Sums of squares for the ladder with Ising legs and Heisenberg rungs in a field

Each cell n ∈ ℤ has two spins ½, with Pauli matrices (Xₙ, Yₙ, Zₙ) and (X′ₙ, Y′ₙ, Z′ₙ), and

H = Σₙ [XₙXₙ₊₁ + X′ₙX′ₙ₊₁ − 1.5 (XₙX′ₙ + YₙY′ₙ + ZₙZ′ₙ + Zₙ + Z′ₙ)].

Bound the ground-state energy per cell, e, by writing H as a constant plus squares.

Bounds are rounded outwards (lower ones down, upper ones up), but values after ≈ are rounded to the nearest. Gaps come from the printed numbers.

Term by term, e ≥ −9.5. Anticommuting terms do better: (−1.5X₁X′₁ − 1.5Z₁)² = 4.5, (X′₁X′₂ − 1.5Y₁Y′₁ − 1.5Z′₁)² = 5.5 and (X₁X₂ − 1.5Z₁Z′₁)² = 3.25, so e ≥ −√4.5 − √5.5 − √3.25 ≥ −6.270.

A square A†A has a nonnegative mean, and a Pauli string's lies in [−1, 1]. Write ≃ for equality once summed over translates.
A = 8 − 4Z′₁ − 4X₁X′₁ − 3Y₁Y′₁ − 3Z₁Z′₁ + 3X′₁X′₂ has A†A = 123 + 24Z₁ − 64Z′₁ − 82X₁X′₁ − 72Y₁Y′₁ − 72Z₁Z′₁ + 48X′₁X′₂ − 24X₁X′₂.
B = 5X₁ + 4iY₁ + 2X₂ + X′₂ has B†B = 46 − 40Z₁ + 4X₂X′₂ + 20X₁X₂ + 10X₁X′₂ ≃ 46 − 40Z₁ + 4X₁X′₁ + 20X₁X₂ + 10X₁X′₂.
The summand of H is then ≃ (1/48) A†A + (1/20) B†B − 389/80 − (1/6) Z′₁ + (1/120) X₁X′₁, so e ≥ −389/80 − 1/6 − 1/120 = −403/80 ≈ −5.0375.

Matrix-product states of bond dimension χ give e ≤ −4.670 (χ = 2), −4.751 (χ = 4) and −4.752 (χ = 8 to 32). From its unrounded means, the best has ⟨A†A⟩ = 5.48 and ⟨B†B⟩ = 2.87. With their weights these contribute 0.114 + 0.144 = 0.258 to its excess of about 0.286 over −403/80, and the leftover strings the rest. The best product state found has −4.625, which puts the correlation energy at about 0.127. Gaps to −4.752 below are fractions of that.

A semidefinite program finds the best squares built from all strings, of limited length, in a window of sites (ordered 1, 1′, 2, …), with leftover terms of H bounded by their size:

most factors | most sites spanned | window | strings | e ≥ | gap | time
1 | 1 | 4 | 13 | −6.50001 | 14× | 0.01 s
1 | 1 | 12 | 37 | −6.50001 | 14× | 0.03 s
2 | 2 | 4 | 40 | −4.951 | 157% | 0.03 s
2 | 2 | 10 | 112 | −4.783 | 24% | 0.2 s
2 | 3 | 6 | 100 | −4.816 | 50% | 0.1 s
3 | 3 | 4 | 112 | −4.951 | 157% | 0.08 s
3 | 3 | 6 | 208 | −4.815 | 50% | 0.8 s
2 | 3 | 10 | 184 | −4.771 | 15% | 1 s
3 | 4 | 6 | 397 | −4.815 | 50% | 4 s

So −4.771 ≤ e ≤ −4.752. The lower bound comes from the row (2, 3, 10), by a separate certificate that is not printed. The row (2, 2, 10) falls from −4.783 to −4.800 when the squares may not use Y′ₙ anywhere, −4.800 without Yₙ, −4.796 without X′ₙ, −4.796 without Xₙ, −4.790 without ZₙY′ₙ, −4.790 without YₙZ′ₙ, −4.788 without XₙZ′ₙ and −4.788 without ZₙX′ₙ. Other strings, which it uses no more than these, were not tested.

uncertified mean | best row's optimum | trial state
XₙXₙ₊₁ | −0.345 | −0.297
X′ₙX′ₙ₊₁ | −0.345 | −0.297
XₙX′ₙ | 0.244 | 0.195
YₙY′ₙ | −0.025 | −0.024
ZₙZ′ₙ | 0.766 | 0.811
Zₙ | 0.868 | 0.895
Z′ₙ | 0.868 | 0.895
XₙX′ₙ₊₁ | −0.274 | −0.219